Ground-state phase diagram of the Ising model on the ABC-stacked triangular lattice

The infinite ABC-stacked triangular lattice consists of the integer points (x, y, z) with x − y ≡ z mod 3, with metric R² = x² + xy + y² + 4z². Each site has a spin σ = ±1, and H = Σ J σᵢσⱼ + Σ Y σᵢσⱼσₖσₗ, counting each pair once, with couplings labelled by symmetry class. Y acts on every image of the tetrahedron (2,−1,0), (0,0,0), (1,1,0), (1,0,1) (2 per site).

class | R² | example | pairs per site
1 | 3 | (0,0,0) to (1,1,0) | 3
2 | 5 | (0,0,0) to (1,0,1) | 3
3 | 8 | (0,0,0) to (0,2,1) | 3

Bound the ground-state energy per site, E₀, for all real J₁, J₂, J₃ and Y.

With spatial averages C = ⟨σᵢσⱼ⟩ and U = ⟨σᵢσⱼσₖσₗ⟩, the energy per site is E = 3J₁C₁ + 3J₂C₂ + 3J₃C₃ + 2YU. An inequality that holds in every state of a small cluster can be averaged over all the cluster's symmetry images. That makes it a linear constraint on these moments in any configuration, periodic or not. Below, a, b, c, … are the values on a cluster's sites, in order, and brackets give the classes of their pairs.

On the right triangle a (0,0,0), b (1,1,0), c (0,2,1) [ab in class 1; bc in 2; ac in 3], ⟨(a−b+c)²⟩ = 3 − 2C₁ − 2C₂ + 2C₃ ≥ 1, as the sum is odd, so L₁ = 1 − C₁ − C₂ + C₃ ≥ 0.
On the sites of L₁, (b+c−a)² ≥ 1 gives L₂ = 1 − C₁ + C₂ − C₃ ≥ 0.
On the tetrahedron a (2,−1,0), b (0,0,0), c (1,1,0), d (1,0,1), add these lines, whose means follow the arrows:
  −(ab + ac + bc) → −3C₁
  −(ad + bd + cd) → −3C₂
  3abcd → 3U
Over 2⁴ states the least sum is −3, so L₃ = 1 − C₁ − C₂ + U ≥ 0.
On the sites of L₃, add:
  −(ab + ac + bc) → −3C₁
  ad + bd + cd → 3C₂
  −3abcd → −3U
Over 2⁴ states the least sum is −3, so L₄ = 1 − C₁ + C₂ − U ≥ 0.
On the tetrahedron a (2,−1,0), b (0,0,0), c (1,1,0), d (1,0,1) [ab, ac, bc in 1; ad, bd, cd in 2; abcd in U], ⟨(1−a)(1−b)(1−c)(1+d) + (1+a)(1+b)(1+c)(1−d)⟩ = 2 + 6C₁ − 6C₂ − 2U, so L₅ = 1 + 3C₁ − 3C₂ − U ≥ 0.
On the sites of L₅, ⟨(1−a)(1−b)(1−c)(1−d) + (1+a)(1+b)(1+c)(1+d)⟩ = 2 + 6C₁ + 6C₂ + 2U, so L₆ = 1 + 3C₁ + 3C₂ + U ≥ 0.
On a (0,0,0), b (1,1,0), c (−1,2,0), d (1,0,1), e (0,2,1) [ab, ac, bc, de in 1; ad, bd, be, ce in 2; ae, cd in 3], ⟨(a+b+c−d−e)²⟩ = 5 + 8C₁ − 8C₂ − 4C₃ ≥ 1, so L₇ = 1 + 2C₁ − 2C₂ − C₃ ≥ 0.
On the sites of L₇, ⟨(a+b+c+d+e)²⟩ = 5 + 8C₁ + 8C₂ + 4C₃ ≥ 1, so L₈ = 1 + 2C₁ + 2C₂ + C₃ ≥ 0.

These enclose a polytope with 8 vertices. As E is linear, its least value at a vertex bounds E₀ from below.

vertex | k with Lₖ = 0 | C₁ | C₂ | C₃ | U | E
I | 1, 2, 3, 4, 5, 7 | 1 | 1 | 1 | 1 | 3J₁ + 3J₂ + 3J₃ + 2Y
II | 1, 2, 3, 4, 6, 8 | 1 | −1 | −1 | −1 | 3J₁ − 3J₂ − 3J₃ − 2Y
III | 1, 3, 5, 6, 8 | −1/3 | 1/3 | −1 | −1 | J₂ − J₁ − 3J₃ − 2Y
IV | 2, 4, 5, 6, 7 | −1/3 | −1/3 | 1 | 1 | 3J₃ + 2Y − J₁ − J₂
V | 2, 3, 6, 7 | 0 | 0 | 1 | −1 | 3J₃ − 2Y
VI | 3, 5, 6, 7 | −1/3 | 1/3 | −1/3 | −1 | J₂ − J₁ − J₃ − 2Y
VII | 4, 5, 6, 8 | −1/3 | −1/3 | 1/3 | 1 | J₃ + 2Y − J₁ − J₂
VIII | 1, 4, 5, 8 | 0 | 0 | −1 | 1 | 2Y − 3J₃

Periodic structures realize these:
I: σ = +1 everywhere.
II: σ = −1 only where z ≡ 0 mod 2 (2-site cell).
III: σ = −1 only where x + z ≡ 0 mod 2 (2-site cell).
IV: σ = −1 only where y ≡ 0 mod 2 (2-site cell).
V: σ = −1 only at (0,0,0), with periods (2,0,−1), (2,−2,1), (0,2,1) (4-site cell).
VI: σ = −1 only where y ≡ 0, 1 mod 4 (4-site cell).
VII: σ = −1 only where y + 2z ≡ 0, 1 mod 4 (4-site cell).
VIII: σ = −1 only at (0,0,0), (3,0,0), (0,1,2), (1,1,3), with periods (4,−2,0), (2,2,0), (2,0,2) (8-site cell).

As all 8 are realized, the bound is always exact. A realized vertex is a ground state wherever no adjacent vertex (in brackets) is lower, for example:
VI: 2J₁ + J₂ + 2J₃ + 2Y ≥ 0 (I), J₃ ≤ 0 (III), 2J₃ + 2Y ≥ J₂ (IV), J₁ + 4J₃ ≥ J₂ (V).
VII: 2J₁ ≥ J₂ + 2J₃ + 2Y (II), J₂ ≥ 2J₃ + 2Y (III), J₃ ≥ 0 (IV), J₁ + J₂ ≥ 4J₃ (VIII).
VIII: J₁ + J₂ + 2J₃ ≥ 0 (I), 3J₁ ≥ 3J₂ + 4Y (II), J₂ ≥ J₁ + 4Y (III), 4J₃ ≥ J₁ + J₂ (VII).

The last table starts from the box in which each moment has its own range, and admits the Lₖ by cluster size. It counts the region's vertices and those that a structure realizes. The searches whose results were kept took 0.2 s, with candidate clusters and inequalities already listed.

inequalities | vertices | realized | relative volume
none | 16 | 2 | 12.5
up to 3 sites | 12 | 2 | 8.31
up to 4 sites | 8 | 6 | 1.15
up to 5 sites | 8 | 8 | 1.00